Lowest energy at 5 flux quanta per cell in a hexagonal lattice with plane group p31m

A spinless charge in the infinite plane has H = (−i∇ − A)² + V, with

V = −0.3 C₁ − 0.4 C₂ + 0.2 C₃
C₁ = cos(2x − y) + cos(x − 2y) + cos(x + y)
C₂ = sin(2x − y) − sin(x − 2y) − sin(x + y)
C₃ = sin(3x − 2y) + sin(3x − y) − sin(2x − 3y) − sin(2x + y) − sin(x − 3y) − sin(x + 2y)

The coordinates are the phases bᵢ·r of the cell's reciprocal basis, so ∇² = ∂x² + ∂x∂y + ∂y², with energies in units of ħ²b₁²/2m. Reciprocal vectors G = (h, j) have integer entries, and |G|² = h² + hj + j². Lengths are in units of 1/b₁. The field B = curl A is uniform, and B times the cell's area is 2π × 5. Bound the bottom E₀ of the spectrum.

Bounds are rounded outwards (lower ones down, upper ones up) unless marked ≈, and the factors exp(−X/2) and √(1 − exp(−X)) below are rounded up. Percentages come from the printed numbers.

The cell's area is 4π²/√0.75, so B ≈ 0.6891611, and without V the Landau levels are (2n + 1)B. Term by term V ≥ −(0.3×3 + 0.4×3 + 0.2×6) = −3.3, and subdividing the cell proves V ≥ v = −0.988. Hence E₀ ≥ B + v ≥ −0.299. By the diamagnetic inequality, E₀ is also at least its value with no field, which plane waves put above −0.123. To mix the two, let K = (−i∇ − A)² ≥ B and write H = 0.7K + (0.3K + V). The bracket is at least the bottom of −0.3∇² + V, which plane waves put above −0.306. So E₀ ≥ 0.7B − 0.306 ≥ 0.176, better than either.

Let P project on the lowest Landau level. It turns a wave exp(iG·r) into exp(−X/2) times a unitary, with X = |G|²/2B. These are the waves of V and V²:

wave | G² | sum of coefficients' sizes ≤ | X | exp(−X/2) ≤
C₁ | 3 | 3 | 2.18 | 0.337
C₂ | 3 | 3 | 2.18 | 0.337
C₃ | 7 | 6 | 5.08 | 0.079
C₄ = cos x + cos y + cos(x − y) | 1 | 3 | 0.726 | 0.696
C₅ = cos 2x + cos 2y + cos(2x − 2y) | 4 | 3 | 2.90 | 0.235
C₆ = cos(3x − 2y) + cos(3x − y) + cos(2x − 3y) + cos(2x + y) + cos(x − 3y) + cos(x + 2y) | 7 | 6 | 5.08 | 0.079
C₇ = cos 3x + cos 3y + cos(3x − 3y) | 9 | 3 | 6.53 | 0.039
C₈ = cos(4x − 2y) + cos(2x − 4y) + cos(2x + 2y) | 12 | 3 | 8.71 | 0.013
C₉ = sin(4x − 2y) − sin(2x − 4y) − sin(2x + 2y) | 12 | 3 | 8.71 | 0.013
C₁₀ = cos(4x − 3y) + cos(4x − y) + cos(3x − 4y) + cos(3x + y) + cos(x − 4y) + cos(x + 3y) | 13 | 6 | 9.43 | 0.009
C₁₁ = sin(4x − 3y) + sin(4x − y) − sin(3x − 4y) − sin(3x + y) − sin(x − 4y) − sin(x + 3y) | 13 | 6 | 9.43 | 0.009
C₁₂ = cos 4x + cos 4y + cos(4x − 4y) | 16 | 3 | 11.6 | 0.004
C₁₃ = cos(5x − 3y) + cos(5x − 2y) + cos(3x − 5y) + cos(3x + 2y) + cos(2x − 5y) + cos(2x + 3y) | 19 | 6 | 13.8 | 0.002
C₁₄ = sin(5x − 3y) + sin(5x − 2y) − sin(3x − 5y) − sin(3x + 2y) − sin(2x − 5y) − sin(2x + 3y) | 19 | 6 | 13.8 | 0.002
C₁₅ = cos(5x − 4y) + cos(5x − y) + cos(4x − 5y) + cos(4x + y) + cos(x − 5y) + cos(x + 4y) | 21 | 6 | 15.2 | 0.001
C₁₆ = cos 5x + cos 5y + cos(5x − 5y) | 25 | 3 | 18.1 | 0.001
C₁₇ = cos(6x − 3y) + cos(3x − 6y) + cos(3x + 3y) | 27 | 3 | 19.6 | 0.001
C₁₈ = cos(6x − 4y) + cos(6x − 2y) + cos(4x − 6y) + cos(4x + 2y) + cos(2x − 6y) + cos(2x + 4y) | 28 | 6 | 20.3 | 0.001

So ‖PVP‖ ≤ 0.9×0.337 + 1.2×0.337 + 1.2×0.079 = 0.8025. Each wave leaks out of the level with amplitude √(1 − exp(−X)), so the squared coupling to higher levels is at most (0.9×0.942 + 1.2×0.942 + 1.2×0.997)² ≤ 10.08. It's also at most ‖PV²P‖, and
V² = 0.495 − 0.11 C₁ − 0.24 C₂ + 0.06 C₃ − 0.12 C₄ + 0.16 C₅ + 0.04 C₆ + 0.25 C₇ − 0.075 C₈ + 0.12 C₉ − 0.08 C₁₀ − 0.06 C₁₁ − 0.12 C₁₂ + 0.08 C₁₃ − 0.06 C₁₄ + 0.04 C₁₅ + 0.04 C₁₆ − 0.04 C₁₇ − 0.02 C₁₈
makes that at most 0.495 + 0.33×0.337 + 0.72×0.337 + 0.36×0.079 + 0.36×0.696 + 0.48×0.235 + 0.24×0.079 + 0.75×0.039 + 0.225×0.013 + 0.36×0.013 + 0.48×0.009 + 0.36×0.009 + 0.36×0.004 + 0.48×0.002 + 0.36×0.002 + 0.24×0.001 + 0.12×0.001 + 0.12×0.001 + 0.12×0.001 ≤ 1.31. The two blocks of H are at least B − 0.8025 ≥ −0.1134 and 3B + v ≥ 1.0794. The 2×2 matrix with that diagonal and squared coupling 1.31 gives E₀ ≥ −0.808, which is no improvement. From above, the level's Gaussian state damps each wave by exp(−X). Centred at (0, 0)π, where C₁ ≈ 3.00, C₂ ≈ 0 and C₃ ≈ 0, it gives E₀ ≤ 0.588.

The unitaries for (1, 0) and (0, 1) commute up to exp(±2πi × 1/5), so they reduce to 5×5 clock and shift matrices, times phases exp(iθ₁) and exp(iθ₂). Now let P keep N levels. At each θ, Ritz's method gives an upper bound. Any E < (2N + 1)B + v is a lower one if no eigenvalue falls below it on subtracting [PV²P − (PVP)²]/[(2N + 1)B + v − E] (Schur). The best state's energy is stationary in θ, so a grid of half-spacing δ misses it by at most ½Σ|V(G)|(|h| + |j|)²δ² ≈ 15.5δ², an allowance that the lower bounds include.

N | (2N + 1)B + v | E₀ ≥ | E₀ ≤ | width/(B − E₀) | allowance for θ | time
1 | 1.08 | 0.039 | 0.379 | 93% | 0.0021 | 1.5 s
2 | 2.46 | 0.224 | 0.371 | 40% | 0.0021 | 0.7 s
4 | 5.21 | 0.306 | 0.353 | 13% | 0.00023 | 2.0 s
8 | 10.73 | 0.3215 | 0.3238 | 0.63% | 2.6×10⁻⁵ | 8.6 s
20 | 27.27 | 0.322102 | 0.322134 | 0.0087% | 2.6×10⁻⁵ | 23 s

So 0.322102 ≤ E₀ ≤ 0.322134, and the lattice lowers the energy by between 0.367027 and 0.367060. The lowest level's upper bound alone finds 85% of the proved 0.367027. At other fields:

flux quanta | B | E₀ | B − E₀
0 | 0 | [−0.123, −0.122] | [0.122, 0.123]
3 | 0.4135 | [0.113, 0.114] | [0.299, 0.301]
5 | 0.6891611 | [0.322102, 0.322134] | [0.367027, 0.367060]
10 | 1.3783 | [0.866, 0.868] | [0.510, 0.513]